H₂⁺ at a bond length of 1 in a spheroidal cavity, lowest σu state: a two-sided bound from Temple's inequality, and the terms that raise the lower bound

An electron moves around two fixed nuclei on the z axis: A, of charge 1, at z = −0.5, and B, of charge 1, at z = 0.5. Its distances are a from A and b from B. A hard wall confines it to a + b ≤ 2. E is the lowest level with angular momentum 0 about the z axis that is odd in z. In atomic units, without the constant Coulomb energy between A and B,
  H = −∇²/2 + V, with V = −1/a − 1/b.
The task is to bound E from both sides, without a basis set. Proved bounds are rounded outwards at each step, starting from unrounded values. The window and the final percentages come from the printed energies, and a number after “at most” is rounded up.

The configurations are |a − b| ≤ 1 ≤ a + b ≤ 2. Let c = (a² + b² − 1)/(2ab), the cosine of the angle between the directions to A and B. Also z = (a² − b²)/2. The lowest state is unique and has no nodes beyond those that its symmetry forces, so it is χ times a function of a and b that is symmetric in a and b, where χ = z. As ∇²χ = 0, ∇²(χf) = χΔf, where Δf = ∇²f + 2∇χ·∇f/χ. Then
  |∇a|² = 1, |∇b|² = 1, ∇a·∇b = c, Δa = 1/(az) + 4/a, Δb = 4/b − 1/(bz).

Let E₁ be the next level among states of this form, or the start of their continuum if there is none. On these states (H − E)(H − E₁) ≥ 0, as no level lies between. For a trial state with mean ⟨H⟩ < E₁ and variance σ² = ⟨H²⟩ − ⟨H⟩², that gives
  ⟨H⟩ − σ²/(E₁ − ⟨H⟩) ≤ E ≤ ⟨H⟩ (Temple's inequality).
E₁ may be replaced by a proved lower bound that is still above ⟨H⟩, but not by a variational estimate, which is too high. So first bound E₁ from below.

Share the kinetic energy between K = −κ∇²/2 − 1/a − 1/b and L = −η²∇²/2, with κ + η² = 1.
Take K first, without the wall. In every state of this symmetry ⟨1/a⟩ = ⟨1/b⟩, so both nuclei may be put at A. Dropping the condition on parity can then only lower each level. The result is hydrogen-like, with levels −2/(κn²), and among all states with this angular momentum about the axis there is one with n = 1 below those with n = 2. So its two lowest levels are at least K₀ = −2/κ and K₁ = −1/(2κ).
Now take L. The spheroid lies inside a sphere of radius 1, which has lower levels. The kinetic energy's levels are η²j²/2, where for the two lowest of this symmetry j is the first zero of the Bessel function of order 3/2 (j² > 20.19) or 7/2 (j² > 48.83). So its two lowest levels are at least L₀ = 10.09η² and L₁ = 24.41η².
By Weyl's inequality, E₁ is at least K₁ + L₀ and at least K₀ + L₁. Scan η from 0 to 0.95 in steps of 0.05. Some of the results, including the best, are:
  η | K₁ + L₀ | K₀ + L₁
  0 | −0.5 | −2.0
  0.3 | 0.3 | −0.1
  0.6 | 2.8 | 5.6
  0.9 | 5.5 | 9.2
  0.85 | 5.4 | 10.4
The best is η = 0.85, which proves E₁ ≥ 10.4.

So use E₁ ≥ 10.4. Now take ψ = χwP exp(−S), where w = 2 − a − b vanishes on the wall. For any function g,
  H(χg exp(−S)) = χ(Wg + ∇S·∇g − Δg/2) exp(−S), with W = V + ΔS/2 − |∇S|²/2.
The variance is the mean square of Hψ/ψ − ⟨H⟩, the deviation of the local energy. Each round shows how much of it lies in a few regions, but chooses its term by scanning a fixed list of 11 terms for P and 3 for S. A constant in a denominator is tried at two values, and the better is used. Terms are ranked by the lower bound that they give. The best term, one of the next four, the one with the lowest ⟨H⟩ and a few drawn at random are shortlisted and optimized more thoroughly, and the best of them is kept. A large variational calculation, which is no part of the proof, is done first to set the regions and the constants, to measure gains and to judge when to stop.
The tables below are only computed. Those of the shortlists use unrounded values, and leave out near-ties with the best. For each state that is kept, P is optimized again after S is rounded, and ⟨H⟩ and σ² are enclosed by quadrature with rigorous error bounds.

Start with S = 0.8(a + b) and P = 1.
Then ⟨H⟩ ≈ 6.951 and σ² ≤ 8.66. Temple's correction is at most 8.66/3.44 ≤ 2.52, which proves 4.43 ≤ E ≤ 6.96.

Round 1. The variance in a few regions, which may overlap, is:
  region | probability | share of σ² | mean deviation there
  min(a, b) < 0.15 | 10% | 61% | 4.7
  min(a, b) > 0.54 | 7% | 10% | −0.3
  c < −0.7 | 6% | 9% | −1.2
With all the parameters optimized again for each shortlisted term:
  term | its coefficient | ⟨H⟩ | σ² | lower bound
  (a − b)² in P | −0.31 | 6.7933 | 0.984 | 6.520
  (a − b)²/(a + b) in P | −0.28 | 6.8013 | 0.832 | 6.570
  1/(1 + a) + 1/(1 + b) in P | −0.46 | 6.8316 | 1.27 | 6.475
  (a − b)⁴ in P | −0.19 | 6.8196 | 2.25 | 6.191
  a + b in P | −3.9 | 6.9617 | 4.84 | 5.55
Keep (a − b)²/(a + b) in P, although (a − b)² in P gives a lower ⟨H⟩. Rounded, S = a + b and P = 1 − 0.28(a − b)²/(a + b).
Then ⟨H⟩ ≈ 6.8002 and σ² ≤ 0.834. Temple's correction is at most 0.834/3.59 ≤ 0.233, which proves 6.567 ≤ E ≤ 6.801.

Round 2. The variance in a few regions, which may overlap, is:
  region | probability | share of σ² | mean deviation there
  min(a, b) < 0.15 | 9% | 16% | 1.0
  min(a, b) > 0.54 | 7% | 29% | −0.9
  c < −0.7 | 7% | 7% | 0.78
With all the parameters optimized again for each shortlisted term:
  term | its coefficient | ⟨H⟩ | σ² | lower bound
  a² + b² in P | −0.18 | 6.7829 | 0.148 | 6.742
  ab in P | 8.5 | 6.7854 | 0.203 | 6.729
  (a + b)² in P | −0.086 | 6.7915 | 0.330 | 6.700
  1/(0.5 + a + b) in P | −3.6 | 6.7845 | 0.450 | 6.660
Keep a² + b² in P. Rounded, S = 0.56(a + b) and P = 1 − 0.15(a − b)²/(a + b) − 0.176(a² + b²).
Then ⟨H⟩ ≈ 6.78360 and σ² ≤ 0.153. Temple's correction is at most 0.153/3.61 ≤ 0.0424, which proves 6.7412 ≤ E ≤ 6.7837.

Round 3. The variance in a few regions, which may overlap, is:
  region | probability | share of σ² | mean deviation there
  min(a, b) < 0.15 | 9% | 31% | 0.45
  min(a, b) > 0.54 | 8% | 13% | −0.38
  c < −0.7 | 7% | 6% | −0.25
With all the parameters optimized again for each shortlisted term:
  term | its coefficient | ⟨H⟩ | σ² | lower bound
  ab in P | 0.16 | 6.77946 | 0.0890 | 6.7549
  (a − b)² in S | 0.19 | 6.77820 | 0.0183 | 6.7731
  a + b in P | no gain (meaning under about 1% of what is left to gain)
  1/(0.3 + a) + 1/(0.3 + b) in P | 0.039 | 6.77832 | 0.0287 | 6.7704
Keep (a − b)² in S. Rounded, S = 0.49(a + b) + 0.2(a − b)² and P = 1 − 0.027(a − b)²/(a + b) − 0.19(a² + b²).
Then ⟨H⟩ ≈ 6.778263 and σ² ≤ 0.0188. Temple's correction is at most 0.0188/3.62 ≤ 0.00520, which proves 6.77306 ≤ E ≤ 6.77827.

Round 4. The variance in a few regions, which may overlap, is:
  region | probability | share of σ² | mean deviation there
  min(a, b) < 0.15 | 8% | 15% | 0.05
  min(a, b) > 0.54 | 9% | 42% | 0.14
  c < −0.7 | 7% | 5% | −0.05
With all the parameters optimized again for each shortlisted term:
  term | its coefficient | ⟨H⟩ | σ² | lower bound
  (a + b)² in P | −0.12 | 6.778078 | 0.00755 | 6.77599
  (a + b)² in S | 0.029 | 6.778190 | 0.0170 | 6.77350
  a(a − b)² + b(b − a)² in P | 0.027 | 6.778037 | 0.00596 | 6.77639
  1/(1 + a)² + 1/(1 + b)² in P | −0.15 | 6.778220 | 0.0148 | 6.77414
Keep a(a − b)² + b(b − a)² in P. Rounded, S = 0.47(a + b) + 0.27(a − b)² and P = 1 + 0.01(a − b)²/(a + b) − 0.206(a² + b²) + 0.027(a(a − b)² + b(b − a)²).
Then ⟨H⟩ ≈ 6.778050 and σ² ≤ 0.00612. Temple's correction is at most 0.00612/3.62 ≤ 0.00170, which proves 6.77634 ≤ E ≤ 6.77805.

Round 5. The variance in a few regions, which may overlap, is:
  region | probability | share of σ² | mean deviation there
  min(a, b) < 0.15 | 8% | 44% | −0.01
  min(a, b) > 0.54 | 8% | 6% | 0.033
  c < −0.7 | 7% | 27% | −0.05
With all the parameters optimized again for each shortlisted term:
  term | its coefficient | ⟨H⟩ | σ² | lower bound
  (a − b)⁴ in P | −0.013 | 6.777977 | 0.00191 | 6.77745
  (a − b)⁴ in S | 0.016 | 6.777977 | 0.00192 | 6.77745
  1/(0.5 + a + b) in P | −2.4 | 6.778053 | 0.00382 | 6.77700
  (a + b)² in P | 0.18 | 6.777974 | 0.00159 | 6.77753
Keep (a + b)² in P. Rounded, S = 0.466(a + b) + 0.16(a − b)² and P = 1 + 0.056(a − b)²/(a + b) − 0.5676(a² + b²) + 0.0793(a(a − b)² + b(b − a)²) + 0.18(a + b)².
Then ⟨H⟩ ≈ 6.7779745 and σ² ≤ 0.00164. Temple's correction is at most 0.00164/3.62 ≤ 4.54×10⁻⁴, which proves 6.777520 ≤ E ≤ 6.777975.
In one more round, the best term closes less than a fifth of the gap from the last table's best bound to the large calculation's E, so stop here.

The window is 4.6×10⁻⁴ wide. The large variational calculation gives E ≈ 6.777963 and E₁ ≤ 23.7 (computed). So 97% of the window lies below E, and a better bound on E₁ could cut Temple's correction by at most 79%.